¹²⁵Sm in the d5/2–g7/2 shell model with pairing and quadrupole forces, spin 1/2

¹²⁵Sm is modelled as twelve protons and 13 neutrons outside an inert ¹⁰⁰Sn core, in the finite basis of the orbits 1d5/2 and 0g7/2 at ε = 0 and 0.2 MeV. They interact only through isovector pairing of time-reversed states, with G = 0.2 MeV (so that a J = 0 pair in one orbit gains (j + ½)G), and the force −0.04 MeV·(r₁r₂/b²)² P₂(cos θ₁₂) between distinct nucleons, for oscillator orbitals of length b. Bound E, the lowest of the 8 levels with spin I = 1/2.

After allowing for any numerical error, bounds are rounded outwards (lower ones down, upper ones up). Gaps come from the printed numbers, and each set of other percentages is rounded to sum to 100%, counting any unlisted rest.

Diagonal elements of the interaction V, in MeV:
d5/2–d5/2, J = 0…5: −0.88, −0.18, −0.03, 0.11, 0.14, −0.10
d5/2–g7/2, J = 1…6: −0.25, −0.11, 0.02, 0.15, 0.11, −0.13 (T = 0) and −0.24, −0.12, 0.05, 0.12, 0.13, −0.10 (T = 1)
g7/2–g7/2, J = 0…7: −1.09, −0.23, −0.13, −0.01, 0.10, 0.15, 0.10, −0.13
Between J = 0 pairs in d5/2, g7/2, V ≈ [−0.88, −0.72; −0.72, −1.09].

Average over all determinants of protons (d5/2)⁶ (g7/2)⁶, neutrons (d5/2)⁶ (g7/2)⁷. Pair counts times means of the unrounded V, isospin 0 then 1, are 21·(−0.0395) + 45·0.0153 for d5/2–d5/2, 39·(−0.0034) + 117·0.0034 for d5/2–g7/2 and 23.625·(−0.0320) + 54.375·0.0126 for g7/2–g7/2. With Σε = 2.6, this centroid, taken without regard to spin, is 2.65.

H is the sum over 300 pairs of V + (ε₁ + ε₂)/24, whose lowest eigenvalues, with their (J, T), are at least −1.698 (0, 1), −0.295 (1, 0), −0.251 (0, 1), −0.236 (1, 1), −0.221 (1, 0) and −0.203 (2, 1). So E ≥ 300·(−1.698) ≥ −509.40. By Sasaki's bound one pair state holds at most (25 − 1)/2 = 12 pairs, so filling the multiplets gives E ≥ 36·(−1.698) + 36·(−0.295) + 36·(−0.251) + 108·(−0.236) + 36·(−0.221) + 48·(−0.203) ≥ −123.98.

Minimizing ⟨H⟩ over two-body density matrices that obey necessary conditions gives a lower bound. Coupled to good angular momentum, the matrix has 43 entries, with ⟨I²⟩ = 3/4 and ⟨T²⟩ ≥ 3/4. D, Q and G require ⟨O†O⟩ ≥ 0 for O = aa, a†a† and a†a, and T1 and T2 require ⟨O†O + OO†⟩ ≥ 0 for a†a†a† and a†a†a, in blocks labelled by the rank and isospin of O. Where a row's optimum clearly violates a block not yet imposed, one is named.
conditions | blocks, largest size | E ≥ | gap | violated eigenvalue | time
D | 14, 3 | −268.08 | 15840% | G(1, 0): −15 | 30 ms
DQ | 28, 3 | −1.10 | 227% | G(1, 0): −0.080 | 60 ms
DG | 30, 4 | −2.64 | 318% | Q(5, 0): −0.11 | 60 ms
DQG | 44, 4 | 0.01 | 163% | T2(3/2, 1/2): −0.0071 | 80 ms
+T1 | 63, 17 | 0.01 | 163% | T2(3/2, 1/2): −0.0071 | 0.2 s
+T2 | 84, 49 | 0.09 | 158% | – | 0.9 s
From above, diagonalization (137 states, 0.5 s) gives 2.79. So 0.09 ≤ E ≤ 2.79 MeV, with the lower bound from the +T2 row, whose own certificate isn't printed. Gaps to that upper bound are shares of 1.71 MeV, the depth of V's lowest eigenvalue.

In the trial state, the DQG certificate's squares make up its gap of 2.78 MeV (G 81%, Q 19%). Of its 16 G blocks, these matter most. Listed, from unrounded values, are the lowest eigenvalue at the DQ optimum, the MeV lost if the block is dropped, its squares' value in the trial state, and the main transitions in its leading square.
block | eigenvalue | loss | value | transitions
(5, 0) | −0.08 | 0.068 | 0.43 | 48% g7/2→d5/2, 28% d5/2→g7/2, 20% g7/2→g7/2
(3, 0) | −0.08 | 0.049 | 1.04 | 50% g7/2→g7/2, 23% g7/2→d5/2, 14% d5/2→d5/2
(7, 0) | −0.04 | 0.045 | 0.42 | 100% g7/2→g7/2
(6, 0) | −0.06 | 0.042 | 0.14 | 63% g7/2→d5/2, 37% d5/2→g7/2

The orbits' occupations (uncertified), and the number of pairs in the fullest J = 0 isotriplet:
optimum | d5/2 | g7/2 | pairs
DQ | 11.04 | 13.96 | 4.63
DQG | 11.10 | 13.90 | 3.90
+T1 | 11.10 | 13.90 | 3.90
+T2 | 11.07 | 13.93 | 3.88
diagonalization | 11.92 | 13.08 | 2.96

With ⟨H⟩ ≤ 2.79 added, the last rung proves that the lowest state has, on average, 8.99 to 12.00 nucleons in d5/2 and 12.99 to 16.00 in g7/2.